Ground state of 20 particles with the Yukawa repulsion exp(−2r)/r on a spherical cap

20 identical classical particles lie on the part z ≥ −1/2 of the sphere ρ² + z² = 1 (ρ is the distance from the z axis). Each of the 190 pairs adds v = exp(−2r)/r, with r the straight-line distance. Enclose the lowest energy E₀ over all configurations.

Bounds are rounded outwards (lower ones down, upper ones up). Gaps come from the printed bounds.

The tangent in r² at r = 1.45 gives v ≥ 0.11194 − 0.035195r² (rounded outwards). All points lie in a ball of squared radius 1, so Σ_pairs r² ≤ 400, and E₀ ≥ 7.1. A regular 20-gon at ρ = 1 has the distances 0.313, 0.618, 0.908, 1.176, 1.414, 1.618, 1.782, 1.902, 1.975, 2. Unrounded, they give v = 1.71, 0.470, 0.179, 0.0810, 0.0418, 0.0243, 0.0159, 0.0117, 0.00974, 0.00916, so E₀ ≤ 51.0.

The best of 600 numerical descents (point group C4v), with its particles grouped by place on the meridian, and with distances and energies from the unrounded positions:
particles | ρ | z | azimuths φ (°) | nearest r | Σv within
4 | 0.535 | 0.845 | 45 135 225 315 | 0.757 | 1.3818
8 | 0.95 to 0.98 | 0.2 to 0.31 | 0 45 90 135 180 225 270 315 | 0.748 | 2.9465
8 | 0.866 | −0.5 | 22 68 112 158 202 248 292 338 | 0.651 | 4.0493
Pairs between rows add 3.5267 (1 with 2), 0.7678 (1 with 3), 5.0461 (2 with 3). The total, verified and rounded up, gives E₀ ≤ 17.719.

Let K(x, x′) = Σ_m K_m(s, s′) cos m(φ − φ′), s being the place on the meridian. If each K_m is a positive semidefinite form in a few functions of s, then Σ_ij K, with i = j included, is a sum of squares. Subtracting it and sharing the one-body terms among the pairs gives E₀ ≥ 190 min [v − 2K(x, x′) + W(x) + W(x′)] with W = −K(x, x)/19. With functions adapted to the trial configuration above, a semidefinite program picks K at sampled positions, and the minimum is then bounded rigorously on small cells that cover all positions. Its dual, the relaxed optimum, is a pair distribution that no configuration need have. The table gives its (uncertified) particle count and mean z in zones cut midway between the rows above. Gaps are relative to 20a|v′(a)| = 15.0, with a = 0.748 the median nearest distance.
functions for m = 0, 1, … | relaxed optimum | lower bound | gap | seconds
4 2 1 1 | 7.41 at 0.65, 1.02 at 0.42, 11.57 at −0.5 | 10.69 | 47% | 5.7
5 3 3 2 1 | 2.1 at 0.92, 8.54 at 0.41, 9.36 at −0.49 | 15.71 | 13% | 6.3
7 5 4 4 3 2 1 1 | 4.28 at 0.81, 7.73 at 0.25, 7.99 at −0.5 | 17.427 | 1.9% | 8.4
9 7 7 6 5 5 4 3 2 2 1 | 4.53 at 0.81, 7.85 at 0.22, 7.62 at −0.5 | 17.678 | 0.27% | 10
12 10 10 9 8 8 7 6 6 5 4 3 2 2 | 4.34 at 0.83, 7.91 at 0.23, 7.75 at −0.5 | 17.697 | 0.15% | 35

A harmonic costs nothing on a thin ring where its own sum vanishes. On the trial's first row of 8, the unrounded angles give Σ_ij cos m(φ − φ′) = 0, 0, 0, 0, 0, 0, 0, 64, 0, 0, 0, 0, 0 for m = 1 to 13. Of the best kernel's gap of 0.022 (with shares from unrounded values), 31% is the trial's Σ_ij K, led by m = 0 (23%), m = 4 (5%) and m = 8 (3%). Passing from sampled positions to whole cells loses 48%, and the rest is pairs above the minimum.

The number n of particles with z > cos(7π/24) ≈ 0.609 is 4 in the trial and 4.34 in the best kernel's relaxed optimum. Once n is fixed, pairs with two, one or no particles there can have separate minima. For n = 4 a new kernel gives 6 × 0.087025 + 64 × 0.092986 + 120 × 0.09357 ≥ 17.701. One more kernel is made for n = 0 to 3 together and one for n = 5 to 20 together (65 s in all), and each n takes the best bound from any kernel, the earlier ones included:
n | E, at least
0 to 1 | 17.854
2 | 17.813
3 | 17.755
4 | 17.701
5 | 17.706
6 | 17.724
7 to 20 | 17.742
Bounds above 17.719 rule out all but n = 4 and 5 for a ground state. In all, 17.701 ≤ E₀ ≤ 17.719, a gap of 0.12% against the tangent's 71%.